Two unequal rooms joined by one door

The hard box 0 < x < 9, 0 < y < 6 has a thin hard wall at x = 6, open for 0 < y < 1. Bound the lowest levels of the continuum −∇².

Bounds, including those on the lowest level's shift, are rounded outwards (lower ones down, upper ones up). Gaps, percentages and the shift come from the printed numbers.

Without the wall, the first levels are 13π²/324 = 0.3960 and 25π²/324 = 0.7615. With the door shut, the first is π²/18 = 0.5483114. At energy E, the mode sin qy with q = mπ/6 has κ = √(q² − E), and with unit value at the wall and zero at both ends, its slope drops there by D = κ(coth 6κ + coth 3κ).

Weinstein's method lowers the levels by relaxing ψ = 0 on the wall to the single condition ∫gψ dy = 0. Take g = 3 on (1, 1.25) and 2 on (1.25, 6), so that G = ∫g sin qy dy = [3 cos(q) − cos(5q/4) − 2 cos(6q)]/q. At E = 0.544:

m | κ | D | G | G²/D ≤
1 | 0.5194654i | −20.935 | 7.2665 | −2.522
2 | 0.7434 | 1.504 | −0.725 | 0.350
3 | 1.3869 | 2.774 | 1.517 | 0.830
4 | 1.960 | 3.920 | −1.258 | 0.404
5 | 2.512 | 5.024 | 0.150 | 0.005
6 | 3.054 | 6.108 | −1.366 | 0.306
7 | 3.590 | 7.180 | −0.128 | 0.003
8 | 4.1233 | 8.247 | −0.955 | 0.111
9 | 4.6543 | 9.309 | 0.228 | 0.006
10 | 5.184 | 10.37 | −0.280 | 0.008

The later terms add at most 0.174, for a total of at most −0.325. A negative total means that the constraint removes the one level below E, so λ₁ ≥ 0.544. From above, let ψ solve −∇²ψ = Eψ in each room. Across the door it is piecewise linear, with 0 at the ends and 1 at 0.5. Its transform is F = [4 sin(q/2) − 2 sin(q)]/q². At E = 0.5481:

m | κ | D | F | F²D ≤
1 | 0.52339691i | −432.13 | 0.12867 | −7.154
2 | 0.7406 | 1.499 | 0.244 | 0.090
3 | 1.385 | 2.771 | 0.336 | 0.313
4 | 1.959 | 3.918 | 0.3949 | 0.611
5 | 2.511 | 5.022 | 0.4178 | 0.877
6 | 3.0531 | 6.1062 | 0.40528 | 1.003
7 | 3.5896 | 7.179 | 0.3621 | 0.942
8 | 4.12285 | 8.2457 | 0.29615 | 0.724
9 | 4.65387 | 9.3077 | 0.21743 | 0.441
10 | 5.183 | 10.37 | 0.1361 | 0.193

The later terms add at most 0.563, for a total of at most −1.397. This has the sign of ∫|∇ψ|² − Eψ², so λ₁ ≤ 0.5481. With several functions of each kind the sums become matrices, whose negative eigenvalues count the levels. The first row below starts afresh, with a constant g on each piece of wall and a single hat function in each door, and later rows subdivide these, most finely near the wall's tips. Levels that the first row already fixes to within 0.05% are left out.

functions g, ψ | λ₁ | λ₂ | λ₃ | λ₅ | λ₁'s gap/shift | time
1, 1 | 0.5444 to 0.5481 | 1.19 to 1.37 | 1.339 to 1.371 | 1.59 to 2.19 | 905% | 0.1 s
4, 2 | 0.5464 to 0.5480 | 1.346 to 1.365 | 1.365 to 1.371 | 2.113 to 2.177 | 391% | 0.1 s
8, 5 | 0.54775 to 0.54792 | 1.362 to 1.365 | 1.369 to 1.371 | 2.161 to 2.174 | 42% | 0.1 s
16, 12 | 0.547882 to 0.547902 | 1.363 to 1.364 | 1.370 to 1.371 | 2.172 to 2.174 | 4.9% | 0.2 s

The shift of λ₁ from the shut room is 0.000409 to 0.000430, and the table divides by the first. That is 0.3% of what removing the wall would give, with 17% of it open.